How low can the lattice energy of rigid-ion CaTiF₆ be, over all crystal structures?

Ions are modelled as classical hard spheres with central point charges: Ca²⁺ of radius 1 Å, Ti⁴⁺ of radius 0.6 Å and F⁻ of radius 1.35 Å. Two ions that don't overlap have the energy Z_i Z_j/r, with r in Å, so the unit is e²/(4πε₀ Å), about 14.4 eV. The radii only define a model, which needn't reproduce a real compound. Bound E₀, the infimum of the Ewald energy per formula unit over all periodic arrangements with the composition CaTiF₆, at any density and with any cell.

Bounds are rounded outwards (lower ones down, upper ones up), and the separate crystals' energies up. Gaps come from the printed bounds, as does the final percentage saved, which is rounded up.

Onsager spreads each charge over its ion's surface. By Newton's theorem no pair energy changes, and the total with the self-energies Z²/(2R) is a nonnegative field energy. So E₀ ≥ −(4/1 + 16/0.6 + 6/1.35)/2 ≈ −(4 + 26.6667 + 4.4444)/2 ≥ −17.56. Shells of like sign may overlap, since that only lowers their repulsion. So the cations' shells can grow by δ if the anions' shrink by δ. The best δ solves 4/(1 + δ)² + 16/(0.6 + δ)² = 6/(1.35 − δ)², and δ = 0.64 gives E₀ ≥ −(4/1.64 + 16/1.24 + 6/0.71)/2 ≈ −(2.439 + 12.9032 + 8.4507)/2 ≥ −11.90.

The contact distances are Ca–Ca 2, Ca–Ti 1.6, Ca–F 2.35, Ti–Ti 1.2, Ti–F 1.95, F–F 2.7, and the radius ratios are 0.74 and 0.44. Each structure type (or its antitype) below has its free parameters tuned within a range and is shrunk until ions touch. Only the nearest shells are listed.
type | F around Ca | F around Ti | touching, to 0.5% | volume (Å³) | E, at most
NaSbF₆ | 6 at 2.36, 24 at 4.73 | 6 at 1.95, 24 at 4.92 | Ti–F | 161 | −9.210
The first is Fm-3m with a = 8.628, Ca at (1/2, 1/2, 1/2), Ti at (0, 0, 0), F at (0.226, 0, 0). Separate crystals, CaF₂ (fluorite type, −2.144) + TiF₄ (SnF₄ type, −7.116), give −9.260, which is lower.
The NaSbF₆ type lies 2.69 above the better smearing bound. No shells overlap in it, so all of that is field energy.

More generally, replace each pair energy by a smooth h_ij(r) that is no larger beyond contact. If the matrix of Fourier transforms ĥ_ij(k) is positive semidefinite, the sum of h over all pairs and self-pairs is a sum of squares over k, so E₀ ≥ −[h_CaCa(0) + h_TiTi(0) + 6h_FF(0)]/2. A semidefinite program takes h_ij as a Gaussian-smoothed pair energy plus a polynomial in r² times a Gaussian, and interval arithmetic verifies it. Its dual is the relaxed optimum, a set of neighbour shells (uncertified, and counted only above 0.02 neighbours) that no crystal need have. Gaps are relative to the best lattice energy found.
method | F touching Ca | F touching Ti | h_CaCa(0), h_TiTi(0), h_FF(0) | lower bound | gap | seconds (per Gaussian width)
ionic radii | – | – | 4.000, 26.667, 0.741 | −17.56 | 90% | –
shifted radii | – | – | 2.439, 12.903, 1.408 | −11.90 | 29% | –
degree 3 | 2.54 | 9.96 | 1.9258, 9.4735, 1.4233 | −9.970 | 7.7% | 0.3
degree 7 | 4.08 | 8.88 | 1.9061, 9.3917, 1.3771 | −9.781 | 5.6% | 0.6
degree 15 | 4.25 | 8.75 | 1.900, 9.384, 1.373 | −9.761 | 5.4% | 1.4
degree 23 | 4.25 | 8.75 | 1.900, 9.384, 1.373 | −9.761 | 5.4% | 2.6
So −9.761 ≤ E₀ ≤ −9.260.

nearest shells | relaxed optimum | NaSbF₆ type
Ca around Ca | 5.72 at 5.61, 9.89 at 7.64 | 12 at 6.10, 6 at 8.63
Ti around Ca | 3.84 at 4.20, 0.4 at 5.17 | 6 at 4.31, 8 at 7.47
F around Ca | 4.25 at 2.35, 13.7 at 4.31 | 6 at 2.36, 24 at 4.73
Ti around Ti | 7.11 at 3.81, 6.76 at 4.73 | 12 at 6.10, 6 at 8.63
F around Ti | 8.75 at 1.95, 32.9 at 3.91 | 6 at 1.95, 24 at 4.92
F around F | 11.9 at 2.70, 14.3 at 4.10 | 4 at 2.76, 4 at 3.34
Without the hard cores between like charges, the bound falls to −10.72, and the optimum has F–F pairs at 1.90.

So forming CaTiF₆ from the separate crystals above can save at most 5.5% of their lattice energy.